Beyond T2 with three-electron density matrices: cyanogen chloride (ClCN) with C–N at 2 Å, (8e, 8o)

The model geometry is linear, with these bond lengths in Å: C–Cl 1.63; C–N 1.16. From there C–N is set to 2 Å, the pieces moving rigidly. H is the Coulomb Hamiltonian of 8 electrons in the 8 natural orbitals of a ¹A₁ CASSCF/def2-SVP solution, with 11 inner orbitals (7 a₁, 2 b₁, 2 b₂) kept full. This finite model is defined by its integrals in double precision, and its lower bounds say nothing about the continuum.

Orbitals (C2v labels; main atomic weights):
1 (a₁): σ(C–Cl); Cl 3p 56%, C 2s 25%
2 (a₁): σ(C–N); N 2p 40%, C 2s 35%
3 (b₁), 4 (b₂): π(C–N); N 2p 60%, C 2p 39%
5 (b₁), 6 (b₂): π*(C–N); C 2p 55%, N 2p 41%
7 (a₁): σ*(C–N); N 2p 58%, C 2s 26%
8 (a₁): σ*(C–Cl); C 2p 40%, Cl 3p 35%

The determinant Φ with occupations |22220000⟩ lies at −551.0456 hartree. E is H's lowest singlet eigenvalue, in millihartree (mEh) from there, and −E will be called the correlation energy. How much of the gap that the two-electron conditions leave do the four three-electron conditions close, and which of them matter?

Energy bounds are rounded outwards (lower ones down, upper ones up). The gaps and percentages that follow come from the printed numbers, except the last sentence's shares, which are rounded to add up to 100%.

⟨H⟩ is linear in the one- and two-electron density matrices (the moments), so its minimum under conditions that every state obeys is a lower bound, here certified in interval arithmetic. The minimizing moments are called the optimum. With annihilators a, occupations n = a†a and their total N, ⟨B†B⟩ ≥ 0 for any linear combination B of monomials aa (D), a†a† (Q) or a†a (G). For aaa (T1) or a†aa (T2), the three-electron terms cancel in ⟨B†B + BB†⟩ ≥ 0. The moments are spin-invariant, and obey the sum rules ⟨X(N − 8)⟩ = ⟨XS_z⟩ = 0 for X = 1 or a†a.

Full CI (492 ¹A₁ functions) gives a state Ψ with the leading weights |22220000⟩ 0.505, |22022000⟩ 0.092, |22200200⟩ 0.092, |22111100⟩ 0.090, |21121010⟩ 0.042, |21210110⟩ 0.042. With such a weight, Φ may lie well above the Hartree–Fock determinant, which would make relative gaps look smaller. Ψ proves E ≤ −365.640 and is numerically exact, so a lower bound's gap to that is its own slack. With two-electron moments alone:
conditions | E ≥ | gap | gap over −E | seconds
DQG | −399.6 | 33.96 | 9.3% | 0.3
DQG+T1 | −382.65 | 17.01 | 4.7% | 0.5
DQG+T1+T2 | −371.95 | 6.31 | 1.7% | 2.8

T1 and T2 each ask only that a sum of two squares be positive. With three-electron moments as further unknowns, each square can be held positive alone: ⟨B†B⟩ ≥ 0 for B of type aaa (D3) and a†a†a† (Q3), which add up to T1, and a†aa (E3) and a†a†a (F3), which add up to T2. The sum rules, now also with X = a†a†aa, tie the 56 electron triples to the 28 pairs. The unknowns grow from 352 to 4,488, and the new conditions are matrices of these sizes, by spatial symmetry.
operators | a₁ | a₂ | b₁ | b₂
D3, Q3, spin 1/2 | 52 | 32 | 42 | 42
D3, Q3, spin 3/2 | 12 | 16 | 14 | 14
E3, F3, spin 1/2 | 160 | 96 | 128 | 128
E3, F3, spin 3/2 | 64 | 48 | 56 | 56

Each line below adds some of them to DQG+T1+T2. An eigenvalue is the least value of a condition's mean square over B with coefficients of norm 1, and the last column has those below −10⁻⁵ of the conditions left out, at the optimum found. That optimum is uncertified. Its three-electron moments do not enter ⟨H⟩ and need not be unique, so one violated inequality can sometimes be mended at no cost, even where the whole condition cannot.
added | E ≥ | gap over −E | share of the DQG+T1+T2 gap closed | seconds | eigenvalues
D3 and Q3 | −371.89 | 1.7% | 1.0% | 64 | E3 −0.038, F3 −0.038
E3 | −368.04 | 0.66% | 62% | 76 | D3 −0.00032, Q3 −0.0034, F3 −0.0052
F3 | −367.521 | 0.51% | 70% | 74 | D3 −0.0034, Q3 −0.00044, E3 −0.0044
E3 and F3 | −366.844 | 0.33% | 81% | 77 | D3 −0.00009, Q3 −0.00025
all four | −366.816 | 0.32% | 81% | 88 | –

With D3 and Q3, the optimum violates E3, for example on orbitals 2 [σ(C–N)], 3, 4 [π(C–N)], 5 [π*(C–N)] and 7 [σ*(C–N)]. Take B₁ = a†₄↓a₄↑a₂↑, B₂ = a†₃↓a₃↑a₂↑ and B₃ = a†₅↓a₇↑a₅↑.
rounded mean of | Ψ | optimum
B₁†B₁ = n₂↑n₄↑(1−n₄↓) = n₂↑n₄↑ − n₂↑n₄↑n₄↓ | 0.0472 | 0.0483
B₂†B₂ = n₂↑n₃↑(1−n₃↓) | 0.0472 | 0.0483
B₃†B₃ = n₅↑(1−n₅↓)n₇↑ | 0.0057 | 0.0062
B₁†B₂ = n₂↑a†₃↓a†₄↑a₄↓a₃↑ | −0.0416 | −0.0428
B₁†B₃ = a†₂↑a†₄↑a₄↓a†₅↓a₇↑a₅↑ = −a†₂↑a†₄↑a†₅↓a₇↑a₅↑a₄↓ | −0.0012 | 0.0104
B₂†B₃ = a†₂↑a†₃↑a₃↓a†₅↓a₇↑a₅↑ = −a†₂↑a†₃↑a†₅↓a₇↑a₅↑a₃↓ | 0.0007 | 0.0001
For B = B₁ + B₂ − B₃, the last column gives ⟨B†B⟩ = 0.0483 + 0.0483 + 0.0062 − 2×0.0428 − 2×0.0104 − 2×0.0001 = −0.0038, against 0.0179 in Ψ. T2 lets this pass, because the optimum's ⟨BB†⟩ is about 0.075, which makes up for it. Imposing this 3×3 block alone gains next to nothing.

The optima can be compared with Ψ. In this selection, n with no arrow counts both spins, and S is an orbital's spin.
rounded mean of | Ψ | all four | DQG+T1+T2 | DQG
n₁ | 1.977 | 1.977 | 1.975 | 1.964
n₂ | 1.765 | 1.766 | 1.767 | 1.785
n₃, n₄ | 1.522 | 1.525 | 1.537 | 1.523
n₅, n₆ | 0.476 | 0.472 | 0.461 | 0.467
n₇ | 0.240 | 0.240 | 0.241 | 0.236
n₈ | 0.021 | 0.021 | 0.023 | 0.034
a†₅↑a†₅↓a₃↓a₃↑ | −0.314 | −0.312 | −0.304 | −0.295
a†₇↑a†₇↓a₂↓a₂↑ | −0.188 | −0.186 | −0.184 | −0.177
a†₈↑a†₈↓a₁↓a₁↑ | −0.078 | −0.078 | −0.079 | −0.103
S₃·S₄ | −0.068 | −0.067 | −0.068 | −0.082
S₂·S₃ | −0.045 | −0.045 | −0.046 | −0.051

So −366.816 ≤ E ≤ −365.640. The three-electron conditions divide the gap by about 6.31/1.176 = 5.4, for 31 times the run time. What is left is the sum of the certificate's squares in Ψ. In the one found, before rounding, E3 holds 47%, F3 holds 45%, Q3 holds 7% and the others 1%.